16 strictly correlated electrons in a Gaussian cloud with a Gaussian core

In continuous three-dimensional space, 16 electrons have a density ρ that is the sum of a part ∝ exp(−r²), holding 4, and a part ∝ exp(−r²/4), holding 12. Pairs at distance d repel with w = 1/d. V is the least mean repulsion of any plan, a joint distribution of the 16 positions with density ρ.

Bounds on V are rounded outwards (lower ones down, upper ones up), and percentages come from the printed numbers unless stated otherwise.

A first bound uses only ∫r²ρ = 4·1.5 + 12·6 = 78. As Σ_{i<j} d² = 16Σ|r_i|² − |Σr_i|², the mean d² of the 120 pairs is at most (2/15)·78 = 10.4, and since w is falling and convex in d², V is at least 120 times w at that d²: V ≥ 37.2.

Upper bounds. The mean number N(r) within r is 1, 2, … at r = 0.667, 0.880, 1.05, 1.21, 1.36, 1.52, 1.67, 1.84, 2.01, 2.19, 2.39, 2.61, 2.87, 3.18, 3.65. Cut ρ into 1600 thin shells of equal weight, deal them into 100 equally likely configurations, optimize each one's angles and rotate it at random. Placing electrons at N(r) = t, 1 + t, 2 + t, … for 0 < t < 1 gives V ≤ 47.479, the zigzag t, 2 − t, 2 + t, 4 − t, 4 + t, … gives 47.417, and annealing the deal gives 47.403 (9 s).

Lower bounds. Suppose w ≥ g = u(r) + u(r′) + Σ_{l≤L} K_l(r, r′) P_l(cos θ) at all radii and mutual angles θ, where each kernel K_l is positive semidefinite. Summed over all pairs and self-pairs, its term is a sum of squared multipole moments, which average at least those of ρ (zero for l > 0). So V ≥ 15∫ρu + ½∬ρρK₀ − ½Σ∫ρK_l(r, r). A semidefinite program finds g in 20 radial splines, and interval arithmetic checks it everywhere, lowering it slightly where needed. Gaps to the best plan are relative to its repulsion:
L | unknowns | V ≥ | gap | time | g at r = r′ = 1.8
0 | 210 | 34.671 | 27% | 5 s | 0.278
1 | 420 | 44.729 | 5.6% | 9 s | 0.392 + 0.171 cos θ
2 | 630 | 46.606 | 1.7% | 9 s | 0.427 + 0.221 cos θ + 0.072 P₂
3 | 840 | 47.270 | 0.28% | 11 s | 0.450 + 0.267 cos θ + 0.123 P₂ + 0.043 P₃
4 | 1050 | 47.343 | 0.13% | 15 s | 0.459 + 0.284 cos θ + 0.147 P₂ + 0.059 P₃ + 0.014 P₄
6 | 1470 | 47.344 | 0.12% | 16 s | 0.459 + 0.284 cos θ + 0.147 P₂ + 0.059 P₃ + 0.014 P₄
Terms of g under 0.0005 in size are left out.

So 47.344 ≤ V ≤ 47.403. What follows is uncertified. In the best plan, multipole fluctuations account for 3% of the unrounded gap (l = 1), 5% (l = 2), 8% (l = 3) and 10% (l = 4). The rest is any other l, w − g on the plan's pairs, and discretization.

The bound's derivative approximates the Kantorovich potential v = δV/δρ; a trap −v would balance the repulsion. The last three columns are averages over the best plan, for an electron at r and for the count within r:
r | N(r) | ρ | v − v(4.5) | r² × outward force | distance to nearest neighbour | count's variance
0.37 | 0.20 | 0.89 | 5.91 | 0.15 | 1.2 | 0.2
0.55 | 0.60 | 0.78 | 5.68 | 0.45 | 1.2 | 0.2
0.92 | 2.22 | 0.53 | 5.02 | 1.68 | 1.2 | 0.6
1.2 | 3.94 | 0.36 | 4.44 | 3.02 | 1.3 | 0.2
1.4 | 5.25 | 0.27 | 4.02 | 4.11 | 1.3 | 0.7
1.7 | 7.17 | 0.17 | 3.41 | 5.75 | 1.5 | 0.5
2 | 8.95 | 0.11 | 2.84 | 7.26 | 1.6 | 0.8
2.3 | 10.55 | 0.075 | 2.32 | 8.57 | 1.8 | 1.0
2.6 | 11.95 | 0.051 | 1.87 | 9.69 | 2.0 | 0.6
3.1 | 13.76 | 0.024 | 1.22 | 11.10 | 2.4 | 0.8
4 | 15.45 | 0.0049 | 0.360 | 12.69 | 3.0 | 0.2
4.5 | 15.79 | 0.0017 | 0 | 13.26 | 3.4 | 0.2

How closely the rounded series for g follow w at r = r′ = 1.8:
θ | w | L = 1 | L = 2 | L = 4 | L = 6
15° | 2.128 | 0.557 | 0.705 | 0.923 | 0.923
30° | 1.073 | 0.540 | 0.663 | 0.816 | 0.816
45° | 0.726 | 0.513 | 0.601 | 0.680 | 0.680
60° | 0.556 | 0.478 | 0.529 | 0.553 | 0.553
75° | 0.456 | 0.436 | 0.455 | 0.455 | 0.455
90° | 0.393 | 0.392 | 0.391 | 0.391 | 0.391
105° | 0.350 | 0.348 | 0.341 | 0.349 | 0.349
120° | 0.321 | 0.307 | 0.308 | 0.320 | 0.320
150° | 0.288 | 0.244 | 0.281 | 0.286 | 0.286
180° | 0.278 | 0.221 | 0.278 | 0.277 | 0.277

Each program's dual is a relaxed pair distribution. In any plan 16 + 2⟨Σ_{i<j} P_l(cos θ)⟩ is a mean square, but these distributions need to keep it nonnegative only for l ≤ L:
l | L = 1 | L = 2 | L = 4 | L = 6 | plan
1 | 0.03 | 0.1 | 0.2 | 0.2 | 0.2
2 | −98 | 1.3 | 0.3 | 0.3 | 0.4
3 | 37 | −91 | 4 | 4 | 6
4 | 96 | 101 | 6 | 5 | 3
5 | −9 | 4 | 13 | 12 | 12
6 | −42 | 71 | 53 | 58 | 39